80 electrons in a three-dimensional parabolic dot

N = 80 electrons have H = Σ½(pᵢ² + rᵢ²) + ΣV(rᵢⱼ) on ℝ³, in oscillator units, with V = 0.5/r for each of 3160 pair distances r. This is Hooke's atom with ω = 4 in atomic units. E is the ground-state energy.

Bounds are rounded outwards (lower ones down, upper ones up), and the constants in the Onsager bound in the safe direction. Gaps come from the printed numbers.

Filling shells gives 2 × 1.5 + 6 × 2.5 + 12 × 3.5 + 20 × 4.5 + 30 × 5.5 + 10 × 6.5 = 380 for V = 0, of which 378.5 is internal. Keeping fractions x of the internal kinetic energy and y of the trap leaves 378.5√(xy).

Tangent: convexity in r² gives 1/r ≥ 3/(2 × 4) − r²/(2 × 4³). Over 3160 pairs that uses 80 × 0.5/4³ = 0.62500 of the trap, so E ≥ 1.5 + 378.5√0.37500 + 2370/4, at least 825.78.

Pairs: give them 0.05 of the kinetic energy and 0.66 of the trap, as 0.1p²/80 + 0.66r²/160 + 0.5/r each. Its levels are certified to be at least 0.1948 if even and 0.1950 if odd, and the Young diagram [2⁴⁰] allows the most even pairs, (3160 − 1520)/2 = 820. So E ≥ 1.5 + 378.5√(0.95 × 0.34) + 820 × 0.1948 + 2340 × 0.1950 ≥ 832.64. Giving them everything, as Hall and Post do, yields 774.30.

Onsager: centre a countercharge 80 on the centre of mass, ρ = 0, filling a ball of radius 3.85. Its potential is at least 120(1 − ρ²/44.4675)/3.85, and its self-energy is 3840/3.85. Spreading each electron in a ball of radius 3.85/∛80 costs at most 0.9∛80/3.85. As field energy is positive, ΣV + 0.700936 × ½Σρᵢ² ≥ 0.5 × (1496.1038 − 80.5815) up to rounding, so E ≥ 1.5 + 378.5√0.299064 + 707.7611, at least 916.25.

From above, average the C(42, 10) determinants of least quanta at internal frequency Ω. By relative quanta q, with 1/r in units of √(Ω/2π):
q | pairs | ⟨1/r⟩ | product
0 | 124.911 | 2 | 249.822
1 | 676.080 | 4/3 | 901.440
2 | 282.499 | 7/6 | 329.582
3 | 856.624 | 1 | 856.624
4 | 250.814 | 11/12 | 229.913
5 | 575.019 | 5/6 | 479.183
6 | 127.689 | 25/32 | 99.757
7 | 211.623 | 35/48 | 154.308
8 | 30.312 | 133/192 | 20.997
9 | 23.580 | 21/32 | 15.474
10 | 0.849 | 161/256 | 0.534
The sum is 3337.634, so the energy is 1.5 + 189.25(Ω + 1/Ω) + 665.762√Ω, and Ω = 0.54 gives E ≤ 943.40.

Relative to the shift 943.40 − 380, the gaps are 21% for the tangent, 20% for pairs and 4.8% for Onsager, so 916.25 ≤ E ≤ 943.40.

For other N:
N | free | tangent point | tangent bound | radius | Onsager | Ω | upper
40 | 150 | 3.35 | 277.71 | 3.25 | 300.03 | 0.63 | 311.40
79 | 373.5 | 3.95 | 809.41 | 3.85 | 897.74 | 0.54 | 924.41
81 | 386.5 | 4 | 842.29 | 3.9 | 934.95 | 0.54 | 962.51
160 | 948 | 4.8 | 2486.80 | 4.7 | 2822.78 | 0.46 | 2885.98